The order of the low levels of two electrons on charges 1/2, 3/2, 1/2 and 1/2 (line, R = 2.5 bohr)

Two electrons move in the continuum around fixed point charges: X(1), X(2), X(3) and X(4) lie on a line in that order, with spacing R, where R = 2.5. In atomic units Ĥ = h₁ + h₂ + 1/r₁₂, with h = −∇²/2 − (1/2)/r_X(1) − (3/2)/r_X(2) − (1/2)/r_X(3) − (1/2)/r_X(4). Energies omit the Coulomb energy among the centres, (1/4)/2.5 + 2·(3/4)/2.5 + (1/4)/5 + (3/4)/5 + (1/4)/7.5 ≈ 0.933. The point group is C∞v, of whose rotations about the z axis only multiples of 45° are used to sort the states. Levels are numbered 1¹Σ⁺, 2¹Σ⁺, … in each sector. How much of their order can be proved?

Bounds are rounded outwards (lower ones down, upper ones up). Gaps come from the printed numbers.

The states of h below −0.209 are counted by the eigenvalues above 1 of its Birman–Schwinger kernel. Expanding that in 1540 Sturmians, with a bound on the rest, shows that eigenvalue number 31 is at most 0.982, so there are only 30: 10×σ + 6×π + 3×δ + φ. Gaussian orbitals |i⟩ approximate those, and 5×σ + 3×π + δ more allow for correlation. Bounds on their residuals prove h ≥ Σ eᵢ|i⟩⟨i| − 0.209(1 − P), where P projects on all 43. These are the main ones used below, with their radius about the centre of charge, their mean inverse distance from each kind of centre (which shows where they sit) and their e:

orbital | √⟨r²⟩ | ⟨1/r_X(1)⟩ | ⟨1/r_X(2)⟩ | ⟨1/r_X(3)⟩ | ⟨1/r_X(4)⟩ | e
1σ | 1.41 | 0.40 | 1.50 | 0.41 | 0.20 | −1.6277
2σ | 2.68 | 0.30 | 0.43 | 0.69 | 0.36 | −0.8750
3σ | 3.65 | 0.60 | 0.47 | 0.28 | 0.22 | −0.7269
1π | 2.96 | 0.30 | 0.45 | 0.33 | 0.20 | −0.6736
4σ | 4.2 | 0.19 | 0.34 | 0.34 | 0.50 | −0.5503
5σ | 4.7 | 0.28 | 0.27 | 0.36 | 0.24 | −0.4658
2π | 4.4 | 0.24 | 0.27 | 0.29 | 0.25 | −0.4515

Without repulsion a configuration has its bare energy, the sum of its e. A state with an electron outside P is only known to lie above −1.6277 − 0.209 = −1.8367, a ceiling on every bound from these orbitals. Bazley's projection restores part of the repulsion: by Cauchy–Schwarz, 1/r₁₂ is at least the operator that is (Q r₁₂ Q)⁻¹ on a set Q of configurations and 0 elsewhere, so that replacement lowers every level. Here Q holds all 1849 products, and the true Ĥ in the same space gives upper bounds (58 s). Each gap is relative to the level's distance below the one-electron ion at −1.627.

level | leading configuration (uncertified) | its bare energy | lower | upper | gap
1¹Σ⁺ | (1σ)² 85% | −1.6277 − 1.6277 = −3.2554 | −2.507 | −2.464 | 5.1%
1³Σ⁺ | 1σ 2σ 86% | −1.6277 − 0.8750 = −2.5027 | −2.175 | −2.170 | 0.92%
2¹Σ⁺ | 1σ 2σ 74% | −1.6277 − 0.8750 = −2.5027 | −2.143 | −2.132 | 2.2%
2³Σ⁺ | 1σ 3σ 86% | −1.6277 − 0.7269 = −2.3546 | −2.030 | −2.023 | 1.8%
3¹Σ⁺ | 1σ 3σ 64% | −1.6277 − 0.7269 = −2.3546 | −1.987 | −1.973 | 4.0%
1³Π | 1σ 1π 82% | −1.6277 − 0.6736 = −2.3013 | −1.961 | −1.956 | 1.5%
1¹Π | 1σ 1π 69% | −1.6277 − 0.6736 = −2.3013 | −1.942 | −1.936 | 1.9%
3³Σ⁺ | 1σ 4σ 81% | −1.6277 − 0.5503 = −2.1780 | −1.928 | −1.920 | 2.7%
4¹Σ⁺ | 1σ 4σ 50% | −1.6277 − 0.5503 = −2.1780 | −1.895 | −1.880 | 5.9%
4³Σ⁺ | 1σ 5σ 71% | −1.6277 − 0.4658 = −2.0935 | −1.866 | −1.861 | 2.1%
5¹Σ⁺ | 1σ 5σ 60% | −1.6277 − 0.4658 = −2.0935 | −1.863 | −1.856 | 3.1%
2³Π | 1σ 2π 75% | −1.6277 − 0.4515 = −2.0792 | −1.851 | −1.847 | 1.8%
2¹Π | 1σ 2π 70% | −1.6277 − 0.4515 = −2.0792 | −1.848 | −1.843 | 2.3%

The same calculation puts every other level at −1.837 or above, so exactly 5·1 + 2·2 + 4·3 + 2·6 = 33 states lie lower, counting each level's spin and spatial degeneracy. The proved order is 1¹Σ⁺ < 1³Σ⁺ < 2¹Σ⁺ < 2³Σ⁺ < 3¹Σ⁺ < 1³Π < 1¹Π < 3³Σ⁺ < 4¹Σ⁺ < {4³Σ⁺, 5¹Σ⁺} < {2³Π, 2¹Π}, with overlapping enclosures in braces.

Separate Temple–Lehmann bounds with correlated Gaussians narrow 1¹Σ⁺ to [−2.4695894, −2.4695745], 1³Σ⁺ to [−2.1714965, −2.1714014], 2¹Σ⁺ to [−2.13498, −2.13457] and 1³Π to [−1.958072, −1.957443].

Where one configuration makes up at least half of both a triplet and a singlet of the same symmetry, the best of these enclosures test Hund's rule. The means are those of the pure configuration in each spin:

configuration | levels | ⟨r₁₂⟩ | ⟨1/r₁₂⟩ | singlet − triplet | lower level
1σ 2σ | 1³Σ⁺, 2¹Σ⁺ | 3.15, 2.91 | 0.371, 0.449 | [0.0364214, 0.0369265] | triplet
1σ 3σ | 2³Σ⁺, 3¹Σ⁺ | 3.31, 3.19 | 0.352, 0.446 | [0.036, 0.057] | triplet
1σ 1π | 1³Π, 1¹Π | 3.01, 2.78 | 0.395, 0.470 | [0.015443, 0.022072] | triplet
1σ 4σ | 3³Σ⁺, 4¹Σ⁺ | 4.51, 4.45 | 0.272, 0.320 | [0.025, 0.048] | triplet
1σ 5σ | 4³Σ⁺, 5¹Σ⁺ | 4.59, 4.57 | 0.265, 0.277 | [−0.002, 0.010] | undecided
1σ 2π | 2³Π, 2¹Π | 4.47, 4.46 | 0.262, 0.270 | [−0.001, 0.008] | undecided